A lower bound worked in full for HSiAs, (4e, 4o)

The model geometry is linear, with these bond lengths in Å: Si–As 2.05; Si–H 1.49. H is the Coulomb Hamiltonian of 4 electrons in the 4 natural orbitals of a ¹A₁ CASSCF/cc-pVTZ solution, with 22 inner orbitals (13 a₁, 1 a₂, 4 b₁, 4 b₂) kept full.

Orbitals (C2v labels; main atomic weights):
1 (b₁), 2 (b₂): π(Si–As); As 4p 57%, Si 3p 42%
3 (b₁), 4 (b₂): π*(Si–As); Si 3p 57%, As 4p 42%

With E_pq = Σ_σ a†_pσ a_qσ, and leaving out the constant energy of the nuclei and inner orbitals, H = Σ h_pq E_pq + ½ Σ (pq|rs)(E_pq E_rs − δ_qr E_ps). The integrals below, rounded to whole millihartrees (mEh), define this finite model, whose lower bounds say nothing about the continuum. Those not related to them by permutation symmetry are zero.
h₁₁ = −1199, h₂₂ = −1199, h₃₃ = −1003, h₄₄ = −1003, h₁₃ = −43, h₂₄ = −43
(11|11) = 320, (22|22) = 320, (33|33) = 316, (44|44) = 316, (11|22) = 292, (11|33) = 308, (11|44) = 283, (22|33) = 283, (22|44) = 308, (33|44) = 288
(12|12) = 14, (13|13) = 84, (14|14) = 10, (23|23) = 10, (24|24) = 84, (34|34) = 14
(11|13) = 16, (11|24) = 13, (12|14) = 1, (12|23) = 1, (12|34) = 13, (13|22) = 13, (13|24) = 65, (13|33) = 2, (13|44) = 2, (14|23) = 10, (22|24) = 16, (24|33) = 2, (24|44) = 2

Enclose its lowest singlet energy E by a trial state and a certificate short enough to check.

Energy bounds are rounded outwards (lower ones down, upper ones up), and floors on eigenvalues and the certificate's constant are rounded down. Gaps come from the printed energies.

The determinant Φ with occupations |2200⟩ has E₀ = 2h₁₁ + 2h₂₂ + (11|11) + (22|22) + 4(11|22) − 2(12|12) = −3016. These orthogonal functions have its spin:
E₃₁E₄₂Φ, with squared norm 4 and coupling to Φ 4(13|24) − 2(14|23) = 240
E₃₁²Φ/2, with coupling to Φ (13|13) = 84, lies −2h₁₁ + 2h₃₃ − (11|11) + (33|33) − 4(11|22) + 4(22|33) + 2(12|12) − 2(23|23) = 360 above it
E₄₂²Φ/2, with coupling to Φ (24|24) = 84
E₃₁²E₄₂²Φ/4, with coupling to Φ 0
On Φ and these, H − E₀ has the lower triangle [0; 240, 2072; 84, 234, 360; 84, 234, 0, 360; 0, 240, 84, 84, 760]. The coefficients 1, −0.08, −0.17, −0.17, 0.06 give E ≤ −3016 − 51.7168/1.087 ≤ −3063.57. Full CI, which is numerically exact, gives E ≤ −3066.337, so the correlation energy E₀ − E is 50.337 mEh.

On 4 electrons, H is a sum over pairs of K = (h + h′)/3 + v, where h and h′ act on the pair's two electrons and v is their repulsion. A singlet has on average 3 singlet and 3 triplet pairs. Each costs at least K's lowest eigenvalue for its spin (the D condition). The normalized pair 11 has 2×(−1199)/3 + 320 = −479.3, and 12 has (−1199 − 1199)/3 + 292 ± 14. Here are K's blocks, as rounded lower triangles, each with a floor on its eigenvalues that was proved by exact elimination.
Singlet 11, 13, 22, 24, 33, 44: [−479.3; 2.4, −342.0; 14.0, 1.4, −479.3; 1.4, 23.0, 2.4, −342.0; 84.0, −17.4, 10.0, 0, −352.7; 10.0, 0, 84.0, −17.4, 14.0, −352.7] ≥ −527.9
Singlet 12, 14, 23, 34: [−493.3; −0.3, −441.0; −0.3, 78.0, −441.0; 75.0, −12.3, −12.3, −366.7] ≥ −528.5
Triplet 12, 14, 23, 34: [−521.3; −2.3, −461.0; 2.3, −52.0, −461.0; 55.0, −12.3, 12.3, −394.7] ≥ −542.0
Triplet 13, 24: [−510.0; 3.0, −510.0] ≥ −513.0
So E ≥ −3×528.5 − 3×542.0 = −3211.5, a gap of 288% of the correlation energy.

Holes give the Q condition. The full shell has the Fock elements F₁₁ = −1199 + 320 + 2×292 − 14 + 2×308 − 84 + 2×283 − 10 = 779, F₂₂ = −1199 + 320 + 2×292 − 14 + 2×283 − 10 + 2×308 − 84 = 779, F₃₃ = −1003 + 316 + 2×308 − 84 + 2×283 − 10 + 2×288 − 14 = 963, F₄₄ = −1003 + 316 + 2×283 − 10 + 2×308 − 84 + 2×288 − 14 = 963, F₁₃ = 4 and F₂₄ = 4, and the energy tr(h + F) = −920. Its 4 holes have −F for h and the same repulsion, and form 3 singlet and 3 triplet pairs.
Singlet 11, 13, 22, 24, 33, 44: [−199.3; 20.7, −188.7; 14.0, 1.4, −199.3; 1.4, 23.0, 20.7, −188.7; 84.0, 0.9, 10.0, 0, −326.0; 10.0, 0, 84.0, 0.9, 14.0, −326.0] ≥ −374.4
Singlet 12, 14, 23, 34: [−213.3; 12.7, −287.7; 12.7, 78.0, −287.7; 75.0, 0.7, 0.7, −340.0] ≥ −375.2
Triplet 12, 14, 23, 34: [−241.3; 10.7, −307.7; −10.7, −52.0, −307.7; 55.0, 0.7, −0.7, −368.0] ≥ −388.7
Triplet 13, 24: [−356.7; 3.0, −356.7] ≥ −359.7
So E ≥ −920 − 3×375.2 − 3×388.7 = −3211.7, a gap of 289%.

Subtracting squares first does better. Let γ_pq = ⟨E_pq⟩ and Γ_pq,rs = Σ_στ ⟨a†_pσ a†_qτ a_sτ a_rσ⟩ = Γ_qp,sr = Γ_rs,pq in a real state, so that ⟨H⟩ = Σ h_pq γ_pq + ½ Σ (pr|qs) Γ_pq,rs. ‖B‖² is ⟨B†B⟩ summed over any spin components, P†_pq = a†_p↑a†_q↓ + a†_q↑a†_p↓ (one term if p = q), and σ_pq = a†_p σ a_q with Pauli's matrices.
s₁ = ‖E₂₄ + 0.6E₁₃ + 0.29E₃₁ + 0.29E₄₂‖² = 0.0841γ₁₁ + 0.0841γ₂₂ + 0.36γ₃₃ + γ₄₄ + 0.4441Γ₁₃,₃₁ + 1.0841Γ₂₄,₄₂ + 0.348Γ₁₁,₃₃ + 0.928Γ₁₂,₃₄ + 1.3682Γ₁₄,₃₂ + 0.58Γ₂₂,₄₄
s₂ = ‖P†₂₂ + 0.98P†₁₁ + 0.24P†₄₄ + 0.23P†₃₃‖² = 2.0709 − 0.9604γ₁₁ − γ₂₂ − 0.0529γ₃₃ − 0.0576γ₄₄ + 0.4802Γ₁₁,₁₁ + 0.5Γ₂₂,₂₂ + 0.02645Γ₃₃,₃₃ + 0.0288Γ₄₄,₄₄ + 0.98Γ₁₁,₂₂ + 0.2254Γ₁₁,₃₃ + 0.2352Γ₁₁,₄₄ + 0.23Γ₂₂,₃₃ + 0.24Γ₂₂,₄₄ + 0.0552Γ₃₃,₄₄
s₃ = ‖E₁₃ − 0.23E₄₄ + 0.19E₃₁ + 0.16E₄₂‖² = 0.0361γ₁₁ + 0.0256γ₂₂ + γ₃₃ + 0.0529γ₄₄ − 0.0736γ₂₄ + 1.0361Γ₁₃,₃₁ + 0.0256Γ₂₄,₄₂ + 0.0529Γ₄₄,₄₄ + 0.38Γ₁₁,₃₃ + 0.32Γ₁₂,₃₄ + 0.0608Γ₁₄,₃₂ − 0.5474Γ₁₄,₃₄ − 0.0736Γ₂₄,₄₄
s₄ = ‖σ₁₃ + 0.99σ₂₄ − 0.27σ₃₁ − 0.26σ₄₂‖² = 0.2187γ₁₁ + 0.2028γ₂₂ + 3γ₃₃ + 2.9403γ₄₄ − 2.1458Γ₁₃,₁₃ − 1.0729Γ₁₃,₃₁ − 2.0954Γ₂₄,₂₄ − 1.0477Γ₂₄,₄₂ + 1.62Γ₁₁,₃₃ + 1.0546Γ₁₂,₃₄ + 2.1092Γ₁₂,₄₃ − 4.2408Γ₁₄,₂₃ − 2.1204Γ₁₄,₃₂ + 1.5444Γ₂₂,₄₄
s₅ = ‖E₁₂ + 0.94E₃₄ − 0.81E₂₁ − 0.75E₄₃‖² = 0.6561γ₁₁ + γ₂₂ + 0.5625γ₃₃ + 0.8836γ₄₄ + 1.6561Γ₁₂,₂₁ + 1.4461Γ₃₄,₄₃ − 1.62Γ₁₁,₂₂ − 3.0228Γ₁₃,₂₄ + 3.095Γ₁₄,₂₃ − 1.41Γ₃₃,₄₄
s₆ = ‖P†₂₄ + 0.89P†₂₂ + 0.46P†₁₃ + 0.09P†₁₁‖² = 3.2234 − 0.2197γ₁₁ − 1.7921γ₂₂ − 0.2116γ₃₃ − γ₄₄ − 0.0828γ₁₃ − 1.78γ₂₄ + 0.00405Γ₁₁,₁₁ + 0.2116Γ₁₃,₁₃ + 0.2116Γ₁₃,₃₁ + 0.39605Γ₂₂,₂₂ + Γ₂₄,₂₄ + Γ₂₄,₄₂ + 0.0828Γ₁₁,₁₃ + 0.0801Γ₁₁,₂₂ + 0.18Γ₁₁,₂₄ + 0.8188Γ₁₃,₂₂ + 0.92Γ₁₃,₂₄ + 0.92Γ₁₃,₄₂ + 1.78Γ₂₂,₂₄
s₇ = ‖E₂₁ + 0.89E₄₃ + 0.8E₁₂ + 0.72E₃₄‖² = γ₁₁ + 0.64γ₂₂ + 0.7921γ₃₃ + 0.5184γ₄₄ + 1.64Γ₁₂,₂₁ + 1.3105Γ₃₄,₄₃ + 1.6Γ₁₁,₂₂ + 2.864Γ₁₃,₂₄ + 2.932Γ₁₄,₂₃ + 1.2816Γ₃₃,₄₄
s₈ = ‖P†₁₁ + 0.86P†₁₃ − 0.33P†₂₂ − 0.19P†₂₄‖² = 2.6603 − 1.7396γ₁₁ − 0.145γ₂₂ − 0.7396γ₃₃ − 0.0361γ₄₄ − 1.72γ₁₃ − 0.1254γ₂₄ + 0.5Γ₁₁,₁₁ + 0.7396Γ₁₃,₁₃ + 0.7396Γ₁₃,₃₁ + 0.05445Γ₂₂,₂₂ + 0.0361Γ₂₄,₂₄ + 0.0361Γ₂₄,₄₂ + 1.72Γ₁₁,₁₃ − 0.33Γ₁₁,₂₂ − 0.38Γ₁₁,₂₄ − 0.5676Γ₁₃,₂₂ − 0.3268Γ₁₃,₂₄ − 0.3268Γ₁₃,₄₂ + 0.1254Γ₂₂,₂₄
s₉ = ‖E₂₃ + 0.96E₁₄ + 0.06E₂₁‖² = 0.0036γ₁₁ + γ₃₃ + 0.9216γ₄₄ + 0.12γ₁₃ + 0.0036Γ₁₂,₂₁ + 0.9216Γ₁₄,₄₁ + Γ₂₃,₃₂ + 0.1152Γ₁₁,₂₄ + 0.12Γ₁₂,₂₃ + 1.92Γ₁₃,₄₂
s₁₀ = ‖E₃₃ − 0.99E₄₄ + 0.95E₁₁ − 0.95E₂₂‖² = 0.9025γ₁₁ + 0.9025γ₂₂ + γ₃₃ + 0.9801γ₄₄ + 0.9025Γ₁₁,₁₁ − 1.805Γ₁₂,₁₂ + 1.9Γ₁₃,₁₃ − 1.881Γ₁₄,₁₄ + 0.9025Γ₂₂,₂₂ − 1.9Γ₂₃,₂₃ + 1.881Γ₂₄,₂₄ + Γ₃₃,₃₃ − 1.98Γ₃₄,₃₄ + 0.9801Γ₄₄,₄₄

In ⟨H⟩ − 103.1s₁ − 18s₂ − 63s₃ − 7.1s₄ − 10s₅ − 6s₆ − 7s₇ − 4s₈ − 23.6s₉ − 5s₁₀, these coefficients change:
constant: −2.0709×18 − 3.2234×6 − 2.6603×4 ≥ −67.26
γ₁₁: −1199 − 0.0841×103.1 + 0.9604×18 − 0.0361×63 − 0.2187×7.1 − 0.6561×10 + 0.2197×6 − 7 + 1.7396×4 − 0.0036×23.6 − 0.9025×5 ≈ −1204.09
γ₂₂: −1199 − 0.0841×103.1 + 18 − 0.0256×63 − 0.2028×7.1 − 10 + 1.7921×6 − 0.64×7 + 0.145×4 − 0.9025×5 ≈ −1200.38
γ₃₃: −1003 − 0.36×103.1 + 0.0529×18 − 63 − 3×7.1 − 0.5625×10 + 0.2116×6 − 0.7921×7 + 0.7396×4 − 23.6 − 5 ≈ −1159.01
γ₄₄: −1003 − 103.1 + 0.0576×18 − 0.0529×63 − 2.9403×7.1 − 0.8836×10 + 6 − 0.5184×7 + 0.0361×4 − 0.9216×23.6 − 0.9801×5 ≈ −1162.24
γ₁₃: −86 + 0.0828×6 + 1.72×4 − 0.12×23.6 ≈ −81.46
γ₂₄: −86 + 0.0736×63 + 1.78×6 + 0.1254×4 ≈ −70.18
Γ₁₁,₁₁: 160 − 0.4802×18 − 0.00405×6 − 0.5×4 − 0.9025×5 ≈ 144.82
Γ₁₂,₁₂: 292 + 1.805×5 ≈ 301.03
Γ₁₂,₂₁: 14 − 1.6561×10 − 1.64×7 − 0.0036×23.6 ≈ −14.13
Γ₁₃,₁₃: 308 + 2.1458×7.1 − 0.2116×6 − 0.7396×4 − 1.9×5 ≈ 309.51
Γ₁₃,₃₁: 84 − 0.4441×103.1 − 1.0361×63 + 1.0729×7.1 − 0.2116×6 − 0.7396×4 ≈ −23.67
Γ₁₄,₁₄: 283 + 1.881×5 ≈ 292.41
Γ₁₄,₄₁: 10 − 0.9216×23.6 ≈ −11.75
Γ₂₂,₂₂: 160 − 0.5×18 − 0.39605×6 − 0.05445×4 − 0.9025×5 ≈ 143.89
Γ₂₃,₂₃: 283 + 1.9×5 = 292.5
Γ₂₃,₃₂: 10 − 23.6 = −13.6
Γ₂₄,₂₄: 308 + 2.0954×7.1 − 6 − 0.0361×4 − 1.881×5 ≈ 307.33
Γ₂₄,₄₂: 84 − 1.0841×103.1 − 0.0256×63 + 1.0477×7.1 − 6 − 0.0361×4 ≈ −28.09
Γ₃₃,₃₃: 158 − 0.02645×18 − 5 ≈ 152.52
Γ₃₄,₃₄: 288 + 1.98×5 = 297.9
Γ₃₄,₄₃: 14 − 1.4461×10 − 1.3105×7 ≈ −9.63
Γ₄₄,₄₄: 158 − 0.0288×18 − 0.0529×63 − 0.9801×5 ≈ 149.25
Γ₁₁,₁₃: 32 − 0.0828×6 − 1.72×4 ≈ 24.62
Γ₁₁,₂₂: 14 − 0.98×18 + 1.62×10 − 0.0801×6 − 1.6×7 + 0.33×4 ≈ 2.2
Γ₁₁,₂₄: 2 − 0.18×6 + 0.38×4 − 0.1152×23.6 ≈ −0.28
Γ₁₁,₃₃: 84 − 0.348×103.1 − 0.2254×18 − 0.38×63 − 1.62×7.1 ≈ 8.62
Γ₁₁,₄₄: 10 − 0.2352×18 ≈ 5.77
Γ₁₂,₂₃: 2 − 0.12×23.6 ≈ −0.83
Γ₁₂,₃₄: 130 − 0.928×103.1 − 0.32×63 − 1.0546×7.1 ≈ 6.68
Γ₁₂,₄₃: 20 − 2.1092×7.1 ≈ 5.02
Γ₁₃,₂₂: 2 − 0.8188×6 + 0.5676×4 ≈ −0.64
Γ₁₃,₂₄: 26 + 3.0228×10 − 0.92×6 − 2.864×7 + 0.3268×4 ≈ 31.97
Γ₁₃,₄₂: 20 − 0.92×6 + 0.3268×4 − 1.92×23.6 ≈ −29.52
Γ₁₄,₂₃: 26 + 4.2408×7.1 − 3.095×10 − 2.932×7 ≈ 4.64
Γ₁₄,₃₂: 130 − 1.3682×103.1 − 0.0608×63 + 2.1204×7.1 ≈ 0.16
Γ₁₄,₃₄: 4 + 0.5474×63 ≈ 38.49
Γ₂₂,₂₄: 32 − 1.78×6 − 0.1254×4 ≈ 20.82
Γ₂₂,₃₃: 10 − 0.23×18 = 5.86
Γ₂₂,₄₄: 84 − 0.58×103.1 − 0.24×18 − 1.5444×7.1 ≈ 8.92
Γ₂₄,₄₄: 4 + 0.0736×63 ≈ 8.64
Γ₃₃,₄₄: 14 − 0.0552×18 + 1.41×10 − 1.2816×7 ≈ 18.14
Sharing each, unrounded, among its equal moments gives new integrals, and a new K.
Singlet 11, 13, 22, 24, 33, 44: [−513.09; −1.79, −501.86; 2.20, −0.45, −512.47; −0.20, 1.22, −1.82, −508.30; 8.62, −16.37, 5.86, 0, −467.62; 5.77, 0, 8.92, −10.43, 18.14, −476.33] ≥ −515.38
Singlet 12, 14, 23, 34: [−514.59; 2.30, −508.12; −0.99, 2.40, −507.56; 5.85, 5.67, −9.70, −485.48] ≥ −515.94
Triplet 12, 14, 23, 34: [−486.34; 0.30, −484.62; 0.16, 2.24, −480.36; 0.83, 5.67, 9.70, −466.21] ≥ −486.42
Triplet 13, 24: [−454.52; 30.75, −452.12] ≥ −484.10
So E ≥ −67.26 − 3×515.94 − 3×486.42 = −3074.34, a gap of 16%, and with the short trial state −3074.34 ≤ E ≤ −3063.57.

What each square buys, with the weights optimized afresh each time:
square | E ≥ with those up to it | E ≥ with all but it
s₁ | −3111.9 | −3187.6
s₂ | −3101.0 | −3078.2
s₃ | −3091.8 | −3087.4
s₄ | −3085.7 | −3082.3
s₅ | −3082.6 | −3078.9
s₆ | −3081.4 | −3077.8
s₇ | −3079.6 | −3078.4
s₈ | −3075.8 | −3076.5
s₉ | −3074.9 | −3075.4
s₁₀ | −3071.9 | −3074.9

A semidefinite program over all squares of aa, a†a† and a†a (DQG) certifies −3068.53 (a gap of 4.4%, in 0.02 s). Adding T1 and T2′, the sums of two squares of cubic operators whose three-electron terms cancel, gives −3066.995 (a gap of 1.3%, in 0.04 s).